Ground-state bootstrap of two coupled Kerr oscillators with one- and three-photon driving

Bosonic modes a and b have, with no cut-off on the number of quanta,
  H = a†²a² + 2a†a − 2(a† + a) + 0.5b†²b² − 0.5(b†³ + b³) + 0.5(a†b†a + a†ab).
Bound its lowest eigenvalue E₀ on both sides.

Bounds, including derived ones, are rounded outwards (lower ones down, upper ones up). Widths and growth factors come from the printed numbers.

Means are taken in a ground state, averaged over complex conjugation, so they are real. The equations of motion are
  [a, H] = 2a†a² + 0.5b†a + 0.5ab + 2a − 2
  [b, H] = b†b² + 0.5a†a − 1.5b†²
Stationarity, ⟨[O, H]⟩ = 0, gives
  O = a: 2⟨a†a²⟩ + 0.5⟨ab⟩ + 0.5⟨b†a⟩ + 2⟨a⟩ − 2 = 0
  O = b: ⟨b†b²⟩ + 0.5⟨a†a⟩ − 1.5⟨b²⟩ = 0
  O = a²: 4⟨a†a³⟩ + ⟨a²b⟩ + ⟨b†a²⟩ + 6⟨a²⟩ − 4⟨a⟩ = 0
  O = a†b: −2⟨a†b†a²⟩ + ⟨b†²ab⟩ + 0.5⟨a†a²⟩ − 1.5⟨ab²⟩ − 0.5⟨b†ab⟩ − 0.5⟨b†²a⟩ − 2⟨b†a⟩ + 2⟨b⟩ = 0
  O = ab: 2⟨a†a²b⟩ + ⟨b†ab²⟩ + 0.5⟨a†a²⟩ + 0.5⟨ab²⟩ + 0.5⟨b†ab⟩ − 1.5⟨b†²a⟩ + 2⟨ab⟩ + 0.5⟨a⟩ − 2⟨b⟩ = 0
No operator lowers the ground energy, so ⟨O†[H, O]⟩ ≥ 0:
  O = a: −2⟨a†²a²⟩ − ⟨a†ab⟩ − 2⟨a†a⟩ + 2⟨a⟩ ≥ 0
  O = a†: 2⟨a†²a²⟩ + ⟨a†ab⟩ + 6⟨a†a⟩ − 2⟨a⟩ + ⟨b⟩ + 2 ≥ 0
  O = b: −⟨b†²b²⟩ − 0.5⟨a†ab⟩ + 1.5⟨b³⟩ ≥ 0
  O = b†: ⟨b†²b²⟩ + 0.5⟨a†ab⟩ − 1.5⟨b³⟩ + 2⟨b†b⟩ ≥ 0
  O = a†a: 2⟨a⟩ ≥ 0
  O = a†b: 2⟨a†²b†a²b⟩ − ⟨a†b†²ab²⟩ − 0.5⟨a†²a²b⟩ + 1.5⟨a†ab³⟩ + ⟨a†b†ab²⟩ + 6⟨a†b†ab⟩ − ⟨b†²b²⟩ − ⟨a†ab⟩ − 2⟨b†ab⟩ + 1.5⟨b³⟩ + ⟨b†b²⟩ + 2⟨b†b⟩ ≥ 0

For a short certificate, H equals −4.3 + v†Gv, where the positive pivots of G's Gaussian elimination show that it is a sum of squares:
  v = (b², b†b, a†a, b, a, b†, a†, 1), G = [0.372, 0, 0, 0.0585, 0, −0.5, 0, 0.01; 0, 0.128, 0, −0.0425, 0.002, −0.016, −0.002, −0.478; 0, 0, 1, 0.261, 0.516, 0.239, −0.516, −0.392; 0.0585, −0.0425, 0.261, 0.094, 0.12, −0.01, −0.137, 0.073; 0, 0.002, 0.516, 0.12, 1.45, 0.137, 0, −1.42; −0.5, −0.016, 0.239, −0.01, 0.137, 0.734, −0.12, −0.057; 0, −0.002, −0.516, −0.137, 0, −0.12, 0.334, −0.064; 0.01, −0.478, −0.392, 0.073, −1.42, −0.057, −0.064, 3.232], pivots ≈ 0.37, 0.13, 1.0, 0.0026, 1.1, 0.0022, 0.0078, 0.047
So E₀ ≥ −4.3.

By themselves, squares O†O with O above degree 2 add nothing, since their leading terms can't cancel. They count in the rows that impose both ⟨O†O⟩ ≥ 0 and ⟨O†[H, O]⟩ ≥ 0. The table has the least and greatest ⟨H⟩ that the constraints allow, for all O up to a degree, from exactly checked semidefinite duals. The width between them is relative to 0.566, the best upper bound's gain over the best coherent state, whose energy is about −2.856.

constraints | free moments | lower | upper | width | seconds
squares only | 37 | −3.941 | none | — | 0.03
both, degree 2 | 55 | −3.941 | −1.959 | 3.5 | 0.1
both, degree 3 | 129 | −3.503 | −2.370 | 2.0 | 2
both, degree 4 | 241 | −3.4222082 | −3.288 | 0.24 | 29

A trial state with 30 oscillator states a mode gives E₀ ≤ −3.4222032. With constraints left out at degree 3, each bound's distance from the opposite end of the best interval, [−3.4222082, −3.4222032], grows by the factor in brackets:

restriction | lower | upper
O above degree 2 only annihilates | −3.866 (×5.5) | −2.121 (×1.2)
O above degree 2 has at most one creation operator | −3.771 (×4.3) | −2.230 (×1.1)
no O above degree 2 mixes modes | −3.587 (×2.0) | −2.216 (×1.1)
⟨O†[H, O]⟩ ≥ 0 only to degree 2, stationarity kept | −3.557 (×1.7) | −2.249 (×1.1)
⟨O†O⟩ only to degree 2 | −3.920 (×6.2) | −2.127 (×1.2)

With ⟨H⟩ at most the trial state's energy, the constraints bound other means, beside uncertified values.

mean of | certified at degree 3 | an optimum with squares only
a†a | [0.682, 0.776] | 0.77
b†b | [2.10, 2.52] | 3.15
a†²a² | [0.299, 0.360] | 0.36
a† + a | [1.59, 1.72] | 1.69
a†² + a² | [0.98, 1.11] | 1.09
a†b + b†a | [−1.43, −0.88] | −1.39
a†b† + ab | [−1.60, −1.04] | −1.50
a†b†ab | [1.59, 1.91] | 2.36

The best coherent state, rounded to a = 0.8 and b = −0.8 + 1.3i, gives E₀ ≤ −2.851. The ratio ⟨a†²a²⟩/⟨a†a⟩² is in [0.49, 0.78], so the number distribution is narrower than Poisson's.